Certifying the spin gap of a hexagonal prism in the Hubbard model

The 12 sites have one orbital each, and the 18 bonds are 1–2–3–4–5–6, 7–8–9–10–11–12, 1–6, 1–7, 2–8, 3–9, 4–10, 5–11, 6–12 and 7–12. The Hamiltonian is H = −Σ tᵢⱼhᵢⱼ + U Σ nᵢ↑nᵢ↓, where hᵢⱼ = Σσ (c†ᵢσ cⱼσ + h.c.) hops along a bond. The hopping tᵢⱼ is 0.3 on 1–2, 1–6, 2–3, 3–4, 4–5, 5–6, 7–8, 7–12, 8–9, 9–10, 10–11 and 11–12, and 1 on the other bonds, with U = 8.

For eight electrons in this finite lattice model, E(S) is the lowest energy with total spin S. Which spin lies lowest, and by how much?

Bounds are rounded outwards (lower ones down, upper ones up, after a tiny safety margin that can shift even round values). Gaps and ratios come from the rounded numbers.

The one-electron levels are ±1.600, ±1.300 (twice), ±0.700 (twice) and ±0.400, so eight free electrons leave an open shell, with two in the two orbitals at −0.700. The table has the first four of the five possible spins.

S | multiplets | free electrons | E(S) ≤ (Lanczos vector)
0 | 70,785 | −9.80 | −5.961
1 | 113,256 | −9.80 | −6.021
2 | 51,480 | −8.90 | −5.661
3 | 9,009 | −7.20 | −5.412

The trial states suggest Δ = E(0) − E(1) ≈ 0.060, but a positive lower bound on Δ needs a lower bound on E(0) above −6.021. We minimize ⟨H⟩ over moments for which ⟨A†B⟩ is a positive semidefinite matrix, and verify the dual solution in interval arithmetic. The sector enters as ⟨A†Z⟩ = 0 for Z = Σnᵢ − 8 and the total Sᶻ − S and S⁺, which annihilate a multiplet's top state. Moments are averaged over the 24 permutations of the sites that preserve H. Rung 0 draws A and B from 1, cᵢσ, nᵢ, nᵢ↑nᵢ↓, cᵢ↑cᵢ↓ and the spins Sᵢ, and each later rung adds a family, all together with adjoints, spin-rotated images and i ↔ j.

rung | added | moments | seconds | E(0) ≥ | E(1) ≥ | Δ ≥ | Δ ≤
0 | – | 44 and 73 | 0.2 | −9.801 | −9.801 | −3.780 | 3.840
1 | nᵢ↓cᵢ↑ on the 12 sites | 58 and 101 | 0.2 | −8.285 | −7.988 | −2.264 | 2.027
2 | Sᶻᵢcⱼ↑ + S⁻ᵢcⱼ↓ on the 18 bonds | 125 and 239 | 0.5 | −6.637 | −6.515 | −0.616 | 0.554
3 | Sᶻᵢcₖ↑ + S⁻ᵢcₖ↓ on the 24 pairs i, k two bonds apart | 276 and 567 | 2.5 | −6.403 | −6.352 | −0.382 | 0.391
4 | three-site density matrices, ρ ⪰ 0 on the 36 connected triples | 362 and 767 | 4.1 | −6.337 | −6.263 | −0.316 | 0.302
5 | Sᶻᵢ(nⱼ↓ − ½)cⱼ↑ + S⁻ᵢ(nⱼ↑ − ½)cⱼ↓ on the 18 bonds | 502 and 1053 | 9.1 | −6.189 | −6.127 | −0.168 | 0.166
6 | c†c and cc on all 66 pairs (the D, Q and G conditions) | 751 and 1686 | 25 | −6.174 | −6.121 | −0.153 | 0.160
7 | nᵢcⱼ↑ on the 18 bonds | 920 and 2030 | 26 | −6.150 | −6.106 | −0.129 | 0.145

No rung proves Δ > 0: the last leaves 0.189 between the bounds on E(0), which is 3.2 times the expected gap. The differences of each rung's two lower bounds, −0.297, −0.122, −0.051, −0.074, −0.062, −0.053 and −0.044 from rung 1 on, are only estimates, and rungs 1, 2, 3, 4, 5, 6 and 7 have the sign opposite to the trial states'.

Fixing Sᶻ = 0 alone could never prove this order, since the triplet has such a component too. At rung 7 the bound with no condition on the spin is −6.165, against −6.150 for S = 0.

Some uncertified moments at rung 7, beside the symmetry-averaged trial states', are:

moment | S = 0, optimum | S = 0, trial | S = 1, optimum | S = 1, trial
⟨Sᶻ₁⟩ | 0.000 | 0.000 | 0.083 | 0.083
⟨h₁₂⟩ | 0.405 | 0.360 | 0.396 | 0.371
⟨h₁₇⟩ | 0.956 | 0.958 | 0.954 | 0.964
electrons per orbital at −1.600 | 1.647 | 1.595 | 1.650 | 1.634
electrons per orbital at −1.300 | 1.614 | 1.585 | 1.587 | 1.592
electrons per orbital at −0.700 | 0.872 | 0.927 | 0.874 | 0.908
electrons per orbital at −0.400 | 0.250 | 0.255 | 0.289 | 0.257

For other values of U the first rungs give these lower bounds on Δ.

U | E(1) ≤ | E(0) ≤ | difference | rung 1 | rung 2 | rung 3 | rung 4 | rung 5 | rung 6 | rung 7
−8 | −28.372 | −34.103 | −5.731 | −6.156 | −5.931 | −5.920 | −5.884 | −5.868 | −5.819 | −5.808
−2 | −13.070 | −13.786 | −0.716 | −1.350 | −0.981 | −0.927 | −0.866 | −0.842 | −0.790 | −0.787
1 | −8.721 | −8.672 | 0.049 | −0.436 | −0.135 | −0.071 | −0.047 | −0.040 | 0.017 | 0.018
2 | −7.931 | −7.867 | 0.064 | −0.881 | −0.241 | −0.139 | −0.103 | −0.074 | −0.020 | −0.018
4 | −6.928 | −6.862 | 0.066 | −1.570 | −0.408 | −0.246 | −0.202 | −0.123 | −0.091 | −0.081
16 | −5.427 | −5.374 | 0.053 | −2.730 | −0.795 | −0.557 | −0.441 | −0.222 | −0.201 | −0.172